# Ruling out fractional charges with products of consecutive integers: 8 electrons in 7 orbitals of [HC≡C···H···SiH₃]⁻ with H1 1.09 Å from C2 and 2.16 Å from Si

The reacting complex [HC≡C···H···SiH₃]⁻, with H1 1.09 Å from C2 and 2.16 Å from Si, in a straight line. Its heavy atoms lie along y. Bond lengths in Å: C2–C3 1.19. We keep 8 electrons in 7 atom-centred combinations of RHF/cc-pVDZ orbitals, and freeze the other 24. They are 1 = s(H1), 2 = sp(C2→H1), 3 = sp(Si), 4 = px(C2), 5 = px(C3), 6 = pz(C2), 7 = pz(C3). Only h_pp and the Coulomb integrals (pp|qq) are kept, with the mean field of the other repulsion integrals included in h.

H = Σ h_pq E_pq + ½ Σ (pq|rs) (E_pq E_rs − δ_qr E_ps), where E_pq = a†_p↑ a_q↑ + a†_p↓ a_q↓. It is defined by these rounded integrals, in millihartree, with h_pq = h_qp and (pq|rs) = (qp|rs) = (rs|pq). Any others are zero.
h11 = −2480, h22 = −3237, h33 = −1620, h44 = −2912, h55 = −2323, h66 = −2912, h77 = −2323
(11|11) = 870, (11|22) = 525, (11|33) = 325, (11|44) = 388, (11|55) = 214, (11|66) = 388, (11|77) = 214, (22|22) = 827, (22|33) = 221, (22|44) = 625, (22|55) = 316, (22|66) = 625, (22|77) = 316, (33|33) = 426, (33|44) = 193, (33|55) = 134, (33|66) = 193, (33|77) = 134, (44|44) = 625, (44|55) = 356, (44|66) = 561, (44|77) = 345, (55|55) = 615, (55|66) = 345, (55|77) = 552, (66|66) = 625, (66|77) = 356, (77|77) = 615

Proved bounds with decimals are rounded down, and the gaps between bounds come from the printed numbers. Means, estimates and other approximate numbers below are rounded one at a time, so a list of them can miss its exact total in the last digit, and one that shows as zero may just be small. The bounds and gains that are used to compare choices come from unrounded coefficients, so a proof with rounded ones can differ from them. Choices that are combined are tuned again together, so their gains do not simply add.

With no hopping, H depends only on the occupations n_p, which are 0, 1 or 2 and add up to 8:
H = Σ h_pp n_p + ½ Σ (pp|pp) n_p (n_p − 1) + Σ_{p<q} (pp|qq) n_p n_q.
Its lowest value E belongs to the best way of assigning whole electrons to the atoms' orbitals. Finding that is hard in general, and a lower bound that is to stay tight as a real molecule's bonds are pulled apart has to solve a problem of this type. The aim is to prove which assignment is best without listing them all.

## Letting the occupations be any real numbers

Eliminate n7 with the total, and complete the square in each of the others. The weights are all positive, and the constant that is left gives E ≥ −10559.1. All the squares vanish when every orbital has the same potential, as in electronegativity equalization, which happens at
n ≈ (0.51, 1.60, 1.95, 0.85, 1.11, 0.85, 1.11).

## A good assignment

Rounding these so as to keep their total gives the occupations 0221111, with the energy −10460. Now try moving one electron at a time.
From 0221111, the best moves change the energy by −15 for 2 → 1, 50 for 4 → 1, 63 for 5 → 7 and 50 for 6 → 1. Take 2 → 1.
From 1121111, the best moves change the energy by 15 for 1 → 2, 64 for 4 → 6, 63 for 5 → 7 and 63 for 7 → 5. None of them lowers it, so E ≤ −10475.

## Using that they are integers

Any sum q of occupations, with signs, is an integer, so (q − k)(q − k − 1) ≥ 0 for every integer k. Products of any two of the n_p and 2 − n_p are nonnegative too. We may subtract positive multiples of these from H, so long as its quadratic part stays positive, and complete the squares again. A product can help only if it is negative where the bound is now reached. And if the proof is to be exact, the product must be zero for the best assignment.

So in each round we use the unrounded occupations to evaluate (q − k)(q − k − 1) for every short sum q, with the k that makes it lowest, and every product of two of the n_p and 2 − n_p. Each table below has up to ten of the negative ones, picked to favour those that are short, strongly negative, and zero for our assignment. Rounding their tuned multiples can make the quadratic part negative, so we try five choices of safety margin and number of decimals, and keep the first whose bound rounds up to the highest integer.

## Round 1

With sums of up to four occupations, there are 560 products to choose from.

| product | its value there | gain, if it alone is added (computed) |
| --- | --- | --- |
| (n2 − 1)(n2 − 2) | −0.24 | 11 |
| n1 (n1 − 1) | −0.25 | 52 |
| n4 (n4 − 1) | −0.12 | 1 |
| n6 (n6 − 1) | −0.12 | 1 |
| (n1 + n3 − 2)(n1 + n3 − 3) | −0.25 | 46 |
| (n1 + n5 − 1)(n1 + n5 − 2) | −0.23 | 6 |
| (n1 + n7 − 1)(n1 + n7 − 2) | −0.23 | 6 |
| (n2 + n3 − 3)(n2 + n3 − 4) | −0.25 | 10 |
| (n2 + n4 − 2)(n2 + n4 − 3) | −0.25 | 10 |
| (n2 + n6 − 2)(n2 + n6 − 3) | −0.25 | 10 |

Each of these is zero for 1121111.

Tuning all the multiples together, and leaving out those that add little, subtract
23(n2 − 1)(n2 − 2) + 77 n1 (n1 − 1) + 23 n4 (n4 − 1) + 23 n6 (n6 − 1) + 159(n1 + n3 − 2)(n1 + n3 − 3) + 28(n1 + n5 − 1)(n1 + n5 − 2) + 28(n1 + n7 − 1)(n1 + n7 − 2)
Completing the squares exactly then gives E ≥ −10478.6.

## Round 2

With the best multiples the quadratic part becomes flat in some directions, so the bound is now reached on a whole line or plane, and what matters is a product's mean over a distribution there. The distribution that the products so far can't rule out has means and variances of about
(0.65, 1.32, 1.85, 1.00, 1.09, 1.00, 1.09) and (0.23, 0.22, 0.00, 0.00, 0.01, 0.00, 0.01).

| product | its mean there | gain, if it alone is added (computed) |
| --- | --- | --- |
| (n3 − 1)(n3 − 2) | −0.13 | 3 |
| (n5 − 1)(n5 − 2) | −0.08 | 0 |
| (n7 − 1)(n7 − 2) | −0.08 | 0 |
| (n3 + n4 − 2)(n3 + n4 − 3) | −0.13 | 2 |
| (n3 + n6 − 2)(n3 + n6 − 3) | −0.13 | 2 |
| (n3 − n4)(n3 − n4 − 1) | −0.13 | 1 |
| (n3 − n5)(n3 − n5 − 1) | −0.18 | 1 |
| (n3 − n7)(n3 − n7 − 1) | −0.18 | 1 |
| (n5 + n7 − 2)(n5 + n7 − 3) | −0.14 | 3 |
| (n3 − n5 − n7 + 1)(n3 − n5 − n7) | −0.21 | 3 |

Each of these is zero for 1121111.

Tuning all the multiples together, and leaving out those that add little, subtract in all
36(n2 − 1)(n2 − 2) + 62 n1 (n1 − 1) + 157(n1 + n3 − 2)(n1 + n3 − 3) + 27(n1 + n5 − 1)(n1 + n5 − 2) + 27(n1 + n7 − 1)(n1 + n7 − 2) + 53(n5 + n7 − 2)(n5 + n7 − 3)
Completing the squares exactly then gives E ≥ −10475.2.

## Result

Every assignment has an integer energy, so the bound can be rounded up. That proves that E = −10475 exactly for this Hamiltonian, and that no assignment is better than 1121111. Letting the occupations be any real numbers made the first bound too low by about 84 millihartree.

# The same method for 8 electrons in 7 orbitals of [HC≡C···H···SiH₃]⁻ with H1 1.28 Å from C2 and 1.69 Å from Si

The reacting complex [HC≡C···H···SiH₃]⁻, with H1 1.28 Å from C2 and 1.69 Å from Si, in a straight line. Its heavy atoms lie along y. Bond lengths in Å: C2–C3 1.19. We keep 8 electrons in 7 atom-centred combinations of RHF/cc-pVDZ orbitals, and freeze the other 24. They are 1 = s(H1), 2 = sp(C2→H1), 3 = sp(Si→H1), 4 = px(C2), 5 = px(C3), 6 = pz(C2), 7 = pz(C3). Only h_pp and the Coulomb integrals (pp|qq) are kept, with the mean field of the other repulsion integrals included in h.

H = Σ h_pq E_pq + ½ Σ (pq|rs) (E_pq E_rs − δ_qr E_ps), where E_pq = a†_p↑ a_q↑ + a†_p↓ a_q↓. It is defined by these rounded integrals, in millihartree, with h_pq = h_qp and (pq|rs) = (qp|rs) = (rs|pq). Any others are zero.
h11 = −2517, h22 = −3203, h33 = −1703, h44 = −2900, h55 = −2316, h66 = −2900, h77 = −2316
(11|11) = 878, (11|22) = 478, (11|33) = 381, (11|44) = 358, (11|55) = 203, (11|66) = 358, (11|77) = 203, (22|22) = 762, (22|33) = 239, (22|44) = 602, (22|55) = 310, (22|66) = 602, (22|77) = 310, (33|33) = 455, (33|44) = 205, (33|55) = 141, (33|66) = 205, (33|77) = 141, (44|44) = 622, (44|55) = 355, (44|66) = 557, (44|77) = 344, (55|55) = 609, (55|66) = 344, (55|77) = 546, (66|66) = 622, (66|77) = 355, (77|77) = 609

With no hopping, H depends only on the occupations n_p, which are 0, 1 or 2 and add up to 8:
H = Σ h_pp n_p + ½ Σ (pp|pp) n_p (n_p − 1) + Σ_{p<q} (pp|qq) n_p n_q.
Its lowest value E belongs to the best way of assigning whole electrons to the atoms' orbitals.

## Letting the occupations be any real numbers

Eliminate n7 with the total, and complete the square in each of the others. The weights are all positive, and the constant that is left gives E ≥ −10671.0. All the squares vanish when every orbital has the same potential, as in electronegativity equalization, which happens at
n ≈ (0.67, 1.92, 1.70, 0.71, 1.15, 0.71, 1.15).

## A good assignment

Rounding these so as to keep their total gives the occupations 0221111, with the energy −10538. Now try moving one electron at a time.
From 0221111, the best moves change the energy by −16 for 2 → 1, 20 for 3 → 1, −5 for 4 → 1 and −5 for 6 → 1. Take 2 → 1.
From 1121111, the best moves change the energy by 16 for 1 → 2, 36 for 3 → 2, 11 for 4 → 2 and 11 for 6 → 2. None of them lowers it, so E ≤ −10554.

## Round 1

With sums of up to four occupations, there are 560 products to choose from.

| product | its value there | gain, if it alone is added (computed) |
| --- | --- | --- |
| (n3 − 1)(n3 − 2) | −0.21 | 17 |
| (n5 − 1)(n5 − 2) | −0.13 | 1 |
| (n7 − 1)(n7 − 2) | −0.13 | 1 |
| n1 (n1 − 1) | −0.22 | 23 |
| n4 (n4 − 1) | −0.21 | 4 |
| n6 (n6 − 1) | −0.21 | 4 |
| (n1 + n2 − 2)(n1 + n2 − 3) | −0.24 | 11 |
| (n3 + n4 − 2)(n3 + n4 − 3) | −0.24 | 7 |
| (n3 + n6 − 2)(n3 + n6 − 3) | −0.24 | 7 |
| (n4 + n6 − 1)(n4 + n6 − 2) | −0.24 | 8 |

Each of these is zero for 1121111.

Tuning all the multiples together, and leaving out those that add little, subtract
107.8(n3 − 1)(n3 − 2) + 30.6(n5 − 1)(n5 − 2) + 30.5(n7 − 1)(n7 − 2) + 137.4 n1 (n1 − 1) + 27.5(n1 + n2 − 2)(n1 + n2 − 3) + 25.1(n4 + n6 − 1)(n4 + n6 − 2)
Completing the squares exactly then gives E ≥ −10602.8.

## Round 2

With the best multiples the quadratic part becomes flat in some directions, so the bound is now reached on a whole line or plane, and what matters is a product's mean over a distribution there. The distribution that the products so far can't rule out has means and variances of about
(0.78, 2.17, 1.74, 0.51, 1.15, 0.51, 1.14) and (0.17, 0.03, 0.19, 0.01, 0.13, 0.01, 0.12).

| product | its mean there | gain, if it alone is added (computed) |
| --- | --- | --- |
| n4 (n4 − 1) | −0.24 | 3 |
| n6 (n6 − 1) | −0.24 | 3 |
| (n1 + n3 − 2)(n1 + n3 − 3) | −0.25 | 40 |
| (n2 + n4 − 2)(n2 + n4 − 3) | −0.20 | 3 |
| (n2 + n6 − 2)(n2 + n6 − 3) | −0.21 | 3 |
| (n4 − n7 + 1)(n4 − n7) | −0.14 | 0 |
| (n5 + n7 − 2)(n5 + n7 − 3) | −0.20 | 5 |
| (n5 − n6)(n5 − n6 − 1) | −0.15 | 0 |
| (n6 + n7 − 1)(n6 + n7 − 2) | −0.15 | 0 |
| (n1 + n2 + n3 − 4)(n1 + n2 + n3 − 5) | −0.17 | 3 |

Each of these is zero for 1121111.

Tuning all the multiples together, and leaving out those that add little, subtract in all
102(n3 − 1)(n3 − 2) + 28(n5 − 1)(n5 − 2) + 28(n7 − 1)(n7 − 2) + 131 n1 (n1 − 1) + 32(n1 + n2 − 2)(n1 + n2 − 3) + 144(n1 + n3 − 2)(n1 + n3 − 3) + 23(n2 + n4 − 2)(n2 + n4 − 3) + 23(n2 + n6 − 2)(n2 + n6 − 3) + 20(n5 + n7 − 2)(n5 + n7 − 3) + 22(n1 + n2 + n3 − 4)(n1 + n2 + n3 − 5)
Completing the squares exactly then gives E ≥ −10554.8.

## Result

Every assignment has an integer energy, so the bound can be rounded up. That proves that E = −10554 exactly for this Hamiltonian, and that no assignment is better than 1121111. Letting the occupations be any real numbers made the first bound too low by about 117 millihartree.

# The same method for 8 electrons in 7 orbitals of [HC≡C···H···SiH₃]⁻ with H1 1.45 Å from C2 and 1.58 Å from Si

The reacting complex [HC≡C···H···SiH₃]⁻, with H1 1.45 Å from C2 and 1.58 Å from Si, in a straight line. Its heavy atoms lie along y. Bond lengths in Å: C2–C3 1.19. We keep 8 electrons in 7 atom-centred combinations of RHF/cc-pVDZ orbitals, and freeze the other 24. They are 1 = s(H1), 2 = sp(C2→H1), 3 = sp(Si→H1), 4 = px(C2), 5 = px(C3), 6 = pz(C2), 7 = pz(C3). Only h_pp and the Coulomb integrals (pp|qq) are kept, with the mean field of the other repulsion integrals included in h.

H = Σ h_pq E_pq + ½ Σ (pq|rs) (E_pq E_rs − δ_qr E_ps), where E_pq = a†_p↑ a_q↑ + a†_p↓ a_q↓. It is defined by these rounded integrals, in millihartree, with h_pq = h_qp and (pq|rs) = (qp|rs) = (rs|pq). Any others are zero.
h11 = −2443, h22 = −3134, h33 = −1674, h44 = −2858, h55 = −2295, h66 = −2858, h77 = −2295
(11|11) = 858, (11|22) = 435, (11|33) = 396, (11|44) = 330, (11|55) = 192, (11|66) = 330, (11|77) = 192, (22|22) = 715, (22|33) = 234, (22|44) = 583, (22|55) = 304, (22|66) = 583, (22|77) = 304, (33|33) = 470, (33|44) = 200, (33|55) = 138, (33|66) = 200, (33|77) = 138, (44|44) = 620, (44|55) = 354, (44|66) = 556, (44|77) = 344, (55|55) = 605, (55|66) = 344, (55|77) = 543, (66|66) = 620, (66|77) = 354, (77|77) = 605

With no hopping, H depends only on the occupations n_p, which are 0, 1 or 2 and add up to 8:
H = Σ h_pp n_p + ½ Σ (pp|pp) n_p (n_p − 1) + Σ_{p<q} (pp|qq) n_p n_q.
Its lowest value E belongs to the best way of assigning whole electrons to the atoms' orbitals.

## Letting the occupations be any real numbers

Eliminate n7 with the total, and complete the square in each of the others. The weights are all positive, and the constant that is left gives E ≥ −10584.6. All the squares vanish when every orbital has the same potential, as in electronegativity equalization, which happens at
n ≈ (0.75, 2.31, 1.52, 0.54, 1.17, 0.54, 1.17).

## A good assignment

Rounding these so as to keep their total gives the occupations 1211111, with the energy −10479. Now try moving one electron at a time.
From 1211111, the best moves change the energy by 44 for 4 → 3, 43 for 4 → 5, 44 for 6 → 3 and 43 for 6 → 7. None of them lowers it, so E ≤ −10479.

## Round 1

With sums of up to four occupations, there are 560 products to choose from.

| product | its value there | gain, if it alone is added (computed) |
| --- | --- | --- |
| (n2 − 2)(n2 − 3) | −0.21 | 5 |
| (n3 − 1)(n3 − 2) | −0.25 | 42 |
| (n5 − 1)(n5 − 2) | −0.14 | 2 |
| (n7 − 1)(n7 − 2) | −0.14 | 2 |
| n1 (n1 − 1) | −0.19 | 14 |
| n2 (2 − n2) | −0.71 | 5 |
| n4 (n4 − 1) | −0.25 | 10 |
| n6 (n6 − 1) | −0.25 | 10 |
| (n2 + n5 − 3)(n2 + n5 − 4) | −0.25 | 6 |
| (n2 + n7 − 3)(n2 + n7 − 4) | −0.25 | 6 |

Each of these is zero for 1211111.

Tuning all the multiples together, and leaving out those that add little, subtract
168.6(n3 − 1)(n3 − 2) + 24.5(n5 − 1)(n5 − 2) + 24.5(n7 − 1)(n7 − 2) + 31.6 n1 (n1 − 1) + 28.1 n4 (n4 − 1) + 28.1 n6 (n6 − 1)
Completing the squares exactly then gives E ≥ −10516.5.

## Round 2

With the best multiples the quadratic part becomes flat in some directions, so the bound is now reached on a whole line or plane, and what matters is a product's mean over a distribution there. The distribution that the products so far can't rule out has means and variances of about
(0.91, 2.17, 1.32, 0.64, 1.16, 0.64, 1.16) and (0.08, 0.01, 0.22, 0.23, 0.14, 0.23, 0.14).

| product | its mean there | gain, if it alone is added (computed) |
| --- | --- | --- |
| (n2 − 2)(n2 − 3) | −0.13 | 1 |
| n2 (2 − n2) | −0.38 | 1 |
| n3 (2 − n2) | −0.27 | 2 |
| (n1 + n3 − 2)(n1 + n3 − 3) | −0.14 | 3 |
| (n4 + n6 − 1)(n4 + n6 − 2) | −0.17 | 1 |
| (n4 − n7 + 1)(n4 − n7) | −0.24 | 2 |
| (n5 + n7 − 2)(n5 + n7 − 3) | −0.21 | 13 |
| (n5 − n6)(n5 − n6 − 1) | −0.24 | 2 |
| (n2 + n4 + n6 − 3)(n2 + n4 + n6 − 4) | −0.24 | 22 |
| (n2 + n5 + n7 − 4)(n2 + n5 + n7 − 5) | −0.25 | 6 |

Each of these is zero for 1211111.

Tuning all the multiples together, and leaving out those that add little, subtract in all
149(n3 − 1)(n3 − 2) + 46 n1 (n1 − 1) + 21 n4 (n4 − 1) + 21 n6 (n6 − 1) + 30(n1 + n3 − 2)(n1 + n3 − 3) + 94(n5 + n7 − 2)(n5 + n7 − 3) + 100(n2 + n4 + n6 − 3)(n2 + n4 + n6 − 4)
Completing the squares exactly then gives E ≥ −10479.1.

## Result

Every assignment has an integer energy, so the bound can be rounded up. That proves that E = −10479 exactly for this Hamiltonian, and that no assignment is better than 1211111. Letting the occupations be any real numbers made the first bound too low by about 106 millihartree.

# The same method for 8 electrons in 7 orbitals of the singlet FN[C]Cl with its C–Cl bond stretched to 2.65 Å

The singlet CHClFN (SMILES FN[C]Cl), with its C–Cl bond stretched from 1.70 to 2.65 Å. Bond lengths in Å: N–C 1.29. We keep 8 electrons in 7 atom-centred combinations of RHF/6-31G orbitals, and freeze the other 32. They are 1 = sp(N→C), 2 = sp(C→N), 3 = pz(N), 4 = pz(C), 5 = p(C→Cl), 6 = p(Cl→C), 7 = pz(Cl). Only h_pp and the Coulomb integrals (pp|qq) are kept, with the mean field of the other repulsion integrals included in h.

H = Σ h_pq E_pq + ½ Σ (pq|rs) (E_pq E_rs − δ_qr E_ps), where E_pq = a†_p↑ a_q↑ + a†_p↓ a_q↓. It is defined by these rounded integrals, in units of 10 millihartree, with h_pq = h_qp and (pq|rs) = (qp|rs) = (rs|pq). Any others are zero.
h11 = −373, h22 = −305, h33 = −320, h44 = −273, h55 = −278, h66 = −251, h77 = −239
(11|11) = 101, (11|22) = 57, (11|33) = 74, (11|44) = 42, (11|55) = 42, (11|66) = 19, (11|77) = 16, (22|22) = 80, (22|33) = 43, (22|44) = 62, (22|55) = 61, (22|66) = 22, (22|77) = 19, (33|33) = 74, (33|44) = 35, (33|55) = 34, (33|66) = 18, (33|77) = 15, (44|44) = 63, (44|55) = 55, (44|66) = 22, (44|77) = 19, (55|55) = 62, (55|66) = 25, (55|77) = 21, (66|66) = 51, (66|77) = 46, (77|77) = 52

With no hopping, H depends only on the occupations n_p, which are 0, 1 or 2 and add up to 8:
H = Σ h_pp n_p + ½ Σ (pp|pp) n_p (n_p − 1) + Σ_{p<q} (pp|qq) n_p n_q.
Its lowest value E belongs to the best way of assigning whole electrons to the atoms' orbitals.

## Letting the occupations be any real numbers

Eliminate n7 with the total, and complete the square in each of the others. The weights are all positive, and the constant that is left gives E ≥ −1388.87. All the squares vanish when every orbital has the same potential, as in electronegativity equalization, which happens at
n ≈ (1.91, −0.03, 1.15, 0.93, 0.70, 1.54, 1.81).

## A good assignment

Rounding these so as to keep their total gives the occupations 2011112, with the energy −1384. Now try moving one electron at a time.
From 2011112, the best moves change the energy by 8 for 1 → 3, 8 for 4 → 5, 7 for 5 → 4 and 3 for 7 → 6. None of them lowers it, so E ≤ −1384.

## Round 1

With sums of up to four occupations, there are 560 products to choose from.

| product | its value there | gain, if it alone is added (computed) |
| --- | --- | --- |
| (n3 − 1)(n3 − 2) | −0.13 | 0.2 |
| (n6 − 1)(n6 − 2) | −0.25 | 1.0 |
| (n7 − 1)(n7 − 2) | −0.16 | 0.2 |
| n5 (n5 − 1) | −0.21 | 0.5 |
| (n1 + n5 − 2)(n1 + n5 − 3) | −0.24 | 0.6 |
| (n1 + n6 − 3)(n1 + n6 − 4) | −0.25 | 0.6 |
| (n2 + n6 − 1)(n2 + n6 − 2) | −0.25 | 0.6 |
| (n4 + n5 − 1)(n4 + n5 − 2) | −0.23 | 0.7 |
| (n4 + n6 − 2)(n4 + n6 − 3) | −0.25 | 0.6 |
| (n5 + n7 − 2)(n5 + n7 − 3) | −0.25 | 0.6 |

Each of these is zero for 2011112.

Tuning all the multiples together, and leaving out those that add little, subtract
4(n6 − 1)(n6 − 2) + 3(n4 + n5 − 1)(n4 + n5 − 2)
Completing the squares exactly then gives E ≥ −1387.24.

## Round 2

With the best multiples, the squares now vanish at n ≈ (1.94, −0.29, 1.14, 1.07, 0.93, 1.00, 2.21).

| product | its value there | gain, if it alone is added (computed) |
| --- | --- | --- |
| (n3 − 1)(n3 − 2) | −0.12 | 0.2 |
| (n7 − 2)(n7 − 3) | −0.16 | 0.0 |
| n2 (2 − n2) | −0.66 | 0.4 |
| n2 (n2 + 1) | −0.20 | 0.1 |
| n2 n7 | −0.64 | 0.4 |
| (n1 + n2 − 1)(n1 + n2 − 2) | −0.23 | 0.2 |
| (n2 + n5)(n2 + n5 − 1) | −0.23 | 0.7 |
| (n2 − n3 + 2)(n2 − n3 + 1) | −0.24 | 0.2 |
| (n2 − n7 + 3)(n2 − n7 + 2) | −0.25 | 0.0 |
| (n3 + n7 − 3)(n3 + n7 − 4) | −0.22 | 0.0 |

Each of these is zero for 2011112.

Tuning all the multiples together, and leaving out those that add little, subtract in all
4(n6 − 1)(n6 − 2) + 3(n4 + n5 − 1)(n4 + n5 − 2) + 2(n3 − 1)(n3 − 2) + 4(n2 + n5)(n2 + n5 − 1)
Completing the squares exactly then gives E ≥ −1386.47.

## Round 3

With the best multiples, the squares now vanish at n ≈ (1.99, −0.19, 1.00, 0.81, 1.19, 1.00, 2.20).

| product | its value there | gain, if it alone is added (computed) |
| --- | --- | --- |
| (2 − n2)(2 − n7) | −0.44 | 0.1 |
| (n5 − 1)(n5 − 2) | −0.15 | 0.1 |
| (n7 − 2)(n7 − 3) | −0.16 | 0.0 |
| n2 (n2 + 1) | −0.15 | 0.1 |
| n4 (n4 − 1) | −0.15 | 0.1 |
| n7 (2 − n7) | −0.44 | 0.1 |
| (n2 + n4)(n2 + n4 − 1) | −0.24 | 0.4 |
| (n2 − n7 + 3)(n2 − n7 + 2) | −0.24 | 0.0 |
| (n4 − n7 + 2)(n4 − n7 + 1) | −0.24 | 0.0 |
| (n5 + n7 − 3)(n5 + n7 − 4) | −0.24 | 0.0 |

Each of these is zero for 2011112.

Tuning all the multiples together, and leaving out those that add little, subtract in all
4.1(n6 − 1)(n6 − 2) + 3.8(n4 + n5 − 1)(n4 + n5 − 2) + 1.9(n3 − 1)(n3 − 2) + 4(n2 + n5)(n2 + n5 − 1) + 1.7(n2 + n4)(n2 + n4 − 1)
Completing the squares exactly then gives E ≥ −1385.87.

## Round 4

With the best multiples the quadratic part becomes flat in some directions, so the bound is now reached on a whole line or plane, and what matters is a product's mean over a distribution there. The distribution that the products so far can't rule out has means and variances of about
(2.00, −0.26, 1.00, 1.17, 0.83, 1.31, 1.95) and (0.01, 0.01, 0.00, 0.15, 0.16, 0.21, 0.13).

| product | its mean there | gain, if it alone is added (computed) |
| --- | --- | --- |
| n1 n2 | −0.54 | 0.0 |
| n2 (2 − n2) | −0.61 | 0.0 |
| n2 (n2 + 1) | −0.18 | 0.0 |
| (n1 + n2 − 1)(n1 + n2 − 2) | −0.19 | 0.0 |
| (n1 − n2 − 2)(n1 − n2 − 3) | −0.17 | 0.0 |
| (n2 + n3)(n2 + n3 − 1) | −0.17 | 0.0 |
| (n2 − n3 + 2)(n2 − n3 + 1) | −0.20 | 0.0 |
| (n6 + n7 − 3)(n6 + n7 − 4) | −0.18 | 1.8 |
| (n2 + n4 − n6 + 1)(n2 + n4 − n6) | −0.21 | 0.0 |
| (n2 + n5 − n7 + 2)(n2 + n5 − n7 + 1) | −0.22 | 0.0 |

Each of these is zero for 2011112.

Tuning all the multiples together, and leaving out those that add little, subtract in all
2(n6 − 1)(n6 − 2) + 5(n3 − 1)(n3 − 2) + 3(n2 + n5)(n2 + n5 − 1) + 2(n2 + n4)(n2 + n4 − 1) + 17(n6 + n7 − 3)(n6 + n7 − 4)
Completing the squares exactly then gives E ≥ −1384.16.

## Result

Every assignment has an integer energy, so the bound can be rounded up. That proves that E = −1384 exactly for this Hamiltonian, and that no assignment is better than 2011112. Letting the occupations be any real numbers made the first bound too low by about 49 millihartree.